The electric field gradient at O1 in juglone from energy bounds alone

Juglone, C₁₀H₆O₃, has the SMILES O=C1C=CC(=O)c2c(O)cccc12, whose order numbers its heavy atoms. It is held planar, with these (y, z) in Å: O1 (−1.76, 2.61), C2 (−0.74, 1.93), C3 (0.59, 2.59), C4 (1.74, 1.88), C5 (1.74, 0.41), O6 (2.82, −0.20), C7 (0.45, −0.29), C8 (0.41, −1.71), O9 (1.51, −2.46), C10 (−0.84, −2.36), C11 (−2.02, −1.62), C12 (−1.99, −0.22), C13 (−0.77, 0.44), H on O9 (2.29, −1.83). The other hydrogens lie on the outer bisectors, with C–H = 1.09 Å. Ĥ is the Coulomb Hamiltonian of 6 of its 14 valence π electrons (84 electrons in all are frozen) in 8 orbitals: π₅² π₆² π₇² of Hartree–Fock (RHF) in 6-31G, and the lowest 5 of the 6 virtual π combinations closest to the STO-3G space. Its rounded integrals define a finite-basis problem, not the continuum one. Energies are in mEh, with totals counted from E(RHF) = −606.511 Eh. The Fock levels are π₅ −415 (37% on C4), π₆ −377 (26% each on C11 and C7), π₇ −337 (27% on C12), π₈ 48, π₉ 171 (25% on C8), π₁₀ 192 (19% on C3), π₁₁ 270 (21% on C5) and π₁₂ 340. Percentages are uncertified weights of orbitals on atoms and, below, of vectors in excitations i → a of the RHF determinant (only the largest are listed).

ψ is the lowest of 1176 ¹A′ states (in Cs), and A is the electric field gradient at O1, Σq(3x² − r²)/r⁵ over all other charges q, about that nucleus (in a.u.). Operators are projected on these states. Enclose ⟨A⟩ in ψ from the concavity of the lowest energy of Ĥ + λA, using a sharp floor under the second level and these trial states, found anew at each λ in fixed orbitals: configuration interaction truncated by excitation rank. Bounds are rounded outwards. Widths are taken from the printed bounds; other table entries, intermediate steps and diagnostics use unrounded values.

As exceptions, the worked example's bounds on ⟨A⟩, its δ, each λ* and ratios quoted in the text come from the printed numbers. The Ritz bound U is rounded up, and Temple's L down.

Shell by shell, RHF gives 2.6600 (nuclei and frozen electrons) − 2×0.3927 (π₅) − 2×0.0562 (π₆) − 2×0.1065 (π₇) ≈ 1.549. A's spectrum lies between A₋ = −2.11 and A₊ = 2.7. With ψ as a trial state, the lowest ¹A′ level of Ĥ + λ(A − 1.5) obeys E₀(λ) ≤ E₀(0) + λ(⟨A⟩ − 1.5). So ⟨A⟩ is enclosed by a Ritz bound U ≥ E₀(0) and Temple's L = E − σ²/(β − E) ≤ E₀(±λ), where E and σ are a trial state's mean energy and spread. β is the second level (at λ = 0, 83% π₇ → π₈) rounded down, and is proved by an untimed Cholesky factorization after lifting the lowest state. λ is in mEh per a.u.

CISDT (466 functions) has U = −50.7. At λ = 50, L = −62.77 − 53.294²/(127 + 62.77) ≈ −77.8, so ⟨A⟩ ≥ 1.5 + (−77.8 + 50.7)/50 ≈ 0.9. At λ = −50, L = −63.22 − 53.734²/(176 + 63.22) ≈ −75.3, so ⟨A⟩ ≤ 1.5 + (−50.7 + 75.3)/50 ≈ 2.0.
λ | E | σ | β | L | ⟨A⟩
−200 | −175.8 | 58.4 | 76 | −189.4 | ≤ 2.2
−100 | −92.1 | 53.6 | 156 | −103.7 | ≤ 2.1
−50 | −63.2 | 53.7 | 176 | −75.3 | ≤ 2.0
−20 | −53.3 | 54.4 | 175 | −66.3 | ≤ 2.3
−10 | −51.6 | 54.5 | 172 | −64.9 | ≤ 3.0
0 | −50.8 | 54.6 | 168 | −64.5 | –
10 | −51.0 | 54.7 | 162 | −65.0 | ≥ 0.0
20 | −52.2 | 54.6 | 155 | −66.6 | ≥ 0.7
50 | −62.8 | 53.3 | 127 | −77.8 | ≥ 0.9
100 | −105.3 | 48.7 | 58 | −119.9 | ≥ 0.8
200 | −283.3 | 58.8 | −154 | −310.1 | ≥ 0.2

Summed over excited states, the uncertified curvature −E₀″(0) is χ = 2×0.296²/222 (83% π₇ → π₈) + 2×0.647²/316 (73% π₅ → π₈) + 2×0.414²/324 (33% π₇ → π₁₀) + 2×0.429²/390 (49% π₅ → π₉) + … ≈ 0.00978. If the uncertainty δ = U − L(0) = 13.8 and χ stayed constant, ±λ would give a width of 2δ/λ + χλ, which is least, 1.0, at λ* = √(27.6/0.00978) ≈ 53. Of the actual 1.1, rounding aside, about 47% comes from curvature, 44% from the errors of L and the rest from the error of U.

For each trial space, trying round λ in a range set by λ*, the excitation gap and A's spread, and with the width in units of 0.0187, the distance from RHF's 1.5492 to the uncertified true 1.5305:
trial | dimension | ms each | δ | λ* | best λ tried | lower | upper | width
RHF | 1 | <0.1 | 230 | 220 | 50, −100 | A₋ | A₊ | 260
CISD | 136 | 0.9 | 16 | 57 | ±50 | 0.7 | 2.2 | 80
CISDT | 466 | 11 | 14 | 53 | ±50 | 0.9 | 2.0 | 59
CISDTQ | 901 | 72 | 0.35 | 8.5 | ±10 | 1.44 | 1.62 | 9.6
CISDTQ5 | 1126 | 140 | 0.22 | 6.7 | ±5 | 1.46 | 1.60 | 7.5

From CISDT to CISDTQ5, δ shrinks 64-fold and the width 7.9-fold. Every interval contains the RHF value, 1.549, so the direction of the correlation shift is not decided. ⟨A⟩ is positive, as CISD is the first to prove. Of the uncertified shift, −0.0187, changes of occupation (chiefly π₅ −0.060, π₆ −0.047, π₇ −0.045, π₈ +0.051 and π₁₀ +0.046) supply −0.0271. The other 0.0084 is off-diagonal, A_pq times the density matrix, with its largest terms from π₈–π₁₂ (2×0.382×0.0211 ≈ 0.016), π₉–π₁₁ (2×0.434×0.0149 ≈ 0.013) and π₇–π₈ (2×0.287×0.0135 ≈ 0.0077).